Testing the harmonic approximation for a hindered plane rotor

(a) A plane rotor has H = −d²/dθ² + V with V = 4 cos θ + (1/2) cos 3θ, on 2π-periodic functions and in units of its rotational constant. E₀ is its lowest energy. Let C be the estimate of E₀ from the harmonic approximation at the minimum of V. Prove or refute the claim E₀ ≥ C.
(b) As in (a), with V = 4 cos θ + cos 3θ.

Bounds are rounded outwards (lower ones down, upper ones up), and in the proof C is rounded towards E₀. Gaps and percentages come from the rounded numbers as printed.

(a) The ground state has no node, so work among states even in θ. With c = cos θ ∈ [−1, 1], V = 2c³ + 5c/2.

V is least at θ = π, where V ≈ −9/2 + (17/4)(π − θ)², a 1-dimensional oscillator. So C = −9/2 + √(17/4) = √17/2 − 9/2 > −2.439.

Take ψ = 1 − 3c + 2c², so that ψ′ = (3 − 4c) sin θ. Averaging over the normalized measure, ⟨cⁿ⁺²⟩/⟨cⁿ⟩ = (n + 1)/(n + 2) and odd moments vanish, so ⟨c²⟩ = 1/2, ⟨c⁴⟩ = 3/8 and ⟨c⁶⟩ = 5/16. Then
  norm = ⟨4c⁴ − 12c³ + 13c² − 6c + 1⟩ = 3/2 + 13/2 + 1 = 9
  kinetic = ⟨−16c⁴ + 24c³ + 7c² − 24c + 9⟩ = −6 + 7/2 + 9 = 13/2
  potential = ⟨8c⁷ − 24c⁶ + 36c⁵ − 42c⁴ + 69c³/2 − 15c² + 5c/2⟩ = −15/2 − 63/4 − 15/2 = −123/4
and E₀ ≤ (13/2 − 123/4)/9 = −97/36 < −2.694. That is less than C, so the claim is false.

A valid lower bound. For real W(θ), integrating ‖ψ′ + Wψ‖² by parts gives H = A†A + U, with A = d/dθ + W and U = V + W′ − W². As A†A ≥ 0, E₀ ≥ inf U, and a number lies under U if the difference can be written with no negative term. With W = (bc² + a) sin θ, U = b²c⁶ + (2ab − b²)c⁴ + (3b + 2)c³ + (a² − 2ab)c² + (a − 2b + 5/2)c − a², and inf U is largest near a = −1.59 and b = −0.134. For W = (−27c²/200 − 159/100) sin θ,
  W′ = −81c³/200 − 33c/25 and W² = −729c⁶/40000 − 16443c⁴/40000 − 5247c²/2500 + 25281/10000
  U = 729c⁶/40000 + 16443c⁴/40000 + 319c³/200 + 5247c²/2500 + 59c/50 − 25281/10000
  U + 111/40 = (c + 1)[(c + 2/3)²[(c + 1)[(729/40000)(c − 5/3)² + 19521/40000] + 369/56000] + (121/56000)(c − 16/11)²] ≥ 0
so E₀ ≥ −111/40 = −2.775.

So −2.775 ≤ E₀ ≤ −2.694, a gap of 4.7% of the zero-point energy (1.74). Numerically (uncertified) E₀ ≈ −2.7570. On the same scale the lower bound misses it by 1.0%, and the upper by 3.6%. C ≈ −2.4384 lies above the numerical E₀ by 18% of that scale.

(b) With c = cos θ ∈ [−1, 1], V = 4c³ + c.

V is least at θ = π, where V ≈ −5 + (13/2)(π − θ)², a 1-dimensional oscillator. So C = −5 + √(13/2) = √26/2 − 5 > −2.46.

Take ψ = 1 − 3c + 2c², so that ψ′ = (3 − 4c) sin θ. Averaging over the normalized measure, ⟨cⁿ⁺²⟩/⟨cⁿ⟩ = (n + 1)/(n + 2) and odd moments vanish, so ⟨c²⟩ = 1/2, ⟨c⁴⟩ = 3/8 and ⟨c⁶⟩ = 5/16. Then
  norm = ⟨4c⁴ − 12c³ + 13c² − 6c + 1⟩ = 3/2 + 13/2 + 1 = 9
  kinetic = ⟨−16c⁴ + 24c³ + 7c² − 24c + 9⟩ = −6 + 7/2 + 9 = 13/2
  potential = ⟨16c⁷ − 48c⁶ + 56c⁵ − 36c⁴ + 17c³ − 6c² + c⟩ = −15 − 27/2 − 3 = −63/2
and E₀ ≤ (13/2 − 63/2)/9 = −25/9 < −2.77. That is less than C, so the claim is false.

A valid lower bound. With W = ac sin θ, U = a²c⁴ + 4c³ + (2a − a²)c² + c − a, and inf U is largest near a = 1.89. For W = 2c sin θ,
  W′ = 4c² − 2 and W² = 4c² − 4c⁴
  U = 4c⁴ + 4c³ + c − 2
  U + 13/4 = 4c⁴ + 4c³ + c + 5/4 = 4(c² + c/2 − 1/4)² + (c + 1)² ≥ 0
so E₀ ≥ −13/4 = −3.25.

So −3.25 ≤ E₀ ≤ −2.77, a gap of 23% of the zero-point energy (2.11). Numerically (uncertified) E₀ ≈ −2.890. On the same scale the lower bound misses it by 17%, and the upper by 5.7%. C ≈ −2.450 lies above the numerical E₀ by 21% of that scale.